A massless particle in a double Gaussian well: local-energy bounds for a nonlocal operator

In the continuum in three dimensions (ħ = c = 1), H = |p| + V(r), where |p| = √(−∇²) and V = −15e^(−r²) + 100e^(−4r²). Bound the lowest level E for ℓ = 0 and ℓ = 1. Gaps are relative to the binding energy.

Bounds are rounded outwards (lower ones down, upper ones up). Gaps come from the printed numbers.

Dividing out r^ℓ turns each sector into the radial problem in D = 3 + 2ℓ dimensions. The kernel of |p| is negative off the diagonal, so Barta's inequality survives: E ≥ inf L, with L = V + (|p|ψ)/ψ, for any positive ψ. Take ψ = z^h Q(z), with z = a²/(a² + r²), h = (D + 1)/2 and a polynomial Q. Since z^h is the Poisson kernel, |p| acts on it by a derivative in a, and further derivatives give |p|z^(h+j) = z^h Tⱼ(z)/a, with T₀ = 2hz − 1 and Tⱼ₊₁ = Tⱼ + [Tⱼ/2 − (1 − z)(hTⱼ + zTⱼ′)]/(h + j). For each number of terms, a is chosen anew and linear programs choose Q, which is rounded to integers, and interval arithmetic proves each infimum. The tables show L at a few radii, the Ritz upper bound from the same functions, and the gap between the two bounds.

For ℓ = 0, D = 3, and the recursion starts with T₀ = −1 + 4z, T₁ = −1/4 − 2z + 6z², T₂ = −1/8 − z/2 − 3z² + 8z³ and T₃ = −5/64 − z/4 − 3z²/4 − 4z³ + 10z⁴.
- a = 1.5 and Q = 1 give L = V + (−2 + 8z)/3 ≥ −2.7, tightest at r ≈ 1.1. This ψ has ⟨|p|⟩ = 1 and ⟨V⟩ ≈ 4.8518.
- a = 1 and Q = 61 − 60z give L = V + (−46 + 364z − 360z²)/Q ≥ −2.4, tightest at r ≈ 1.1.
- a = 0.8 and Q = 8 − 21z + 14z² give L = V + (−45 + 670z − 1680z² + 1120z³)/(8Q) ≥ −2.1, tightest at r ≈ 1.1.
- a = 1 and Q = 1 + 12z − 34z² + 22z³ give L = V + (−47 − 272z + 5040z² − 11520z³ + 7040z⁴)/(32Q) ≥ −1.86, tightest at r ≈ 1.1.
- a = 1 and Q = 52 − 631z + 3242z² − 7186z³ + 7045z⁴ − 2521z⁵ give L ≥ −1.29, tightest at r ≈ 1.1 and 1.9.
terms | L(0.25) | L(0.8) | L(1.5) | L(3) | L(8) | lower | upper | gap | lower bound's time
1 | 65.72 | 1.23 | −0.90 | −0.14 | −0.58 | −2.7 | 5.852 | 973% | 8 ms
2 | 58.86 | 1.55 | −0.82 | −0.24 | −0.67 | −2.4 | 0.272 | 304% | 0.2 s
3 | 68.37 | 1.07 | −0.54 | −0.14 | −0.62 | −2.1 | −0.484 | 184% | 0.3 s
4 | 68.69 | 0.883 | −0.475 | −0.577 | −1.329 | −1.86 | −0.5968 | 144% | 0.4 s
6 | 68.54 | 0.282 | −0.967 | −0.015 | −0.223 | −1.29 | −0.8028 | 55% | 2.9 s
With up to eight terms Ritz reaches −0.8627, which leaves a gap of 49% of the binding energy, itself about 0.879.

For ℓ = 1, D = 5, and the recursion starts with T₀ = −1 + 6z, T₁ = −1/6 − 2z + 8z², T₂ = −1/16 − 3z/8 − 3z² + 10z³ and T₃ = −1/32 − 3z/20 − 3z²/5 − 4z³ + 12z⁴.
- a = 1.5 and Q = 1 give L = V + (−2 + 12z)/3 ≥ −1.8, tightest at r ≈ 1.1. This ψ has ⟨|p|⟩ = 5/3 and ⟨V⟩ ≈ 0.58334.
- a = 0.8 and Q = 5 − 14z + 10z² give L = V + (−395 + 6510z − 17040z² + 12000z³)/(96Q) ≥ −1.27, tightest at r ≈ 1.1.
- a = 1 and Q = 50 − 583z + 2931z² − 6514z³ + 6465z⁴ − 2348z⁵ give L ≥ −0.66, tightest at r ≈ 1.1.
- With two or four terms the search removed under 15% of the error, so no bound is listed.
terms | L(0.25) | L(0.8) | L(1.5) | L(3) | L(8) | lower | upper | gap | lower bound's time
1 | 67.01 | 2.27 | −0.24 | 0.13 | −0.53 | −1.8 | 2.251 | 1050% | 6 ms
3 | 72.70 | 1.904 | −0.081 | −0.089 | −0.712 | −1.27 | −0.0884 | 305% | 0.3 s
6 | 69.71 | 0.321 | −0.445 | 0.304 | −0.254 | −0.66 | −0.3403 | 83% | 3.2 s
With up to eight terms Ritz reaches −0.3781, which leaves a gap of 73% of the binding energy, itself about 0.387.

The step from ℓ = 0 to ℓ = 1 is between 0.20 and 0.92.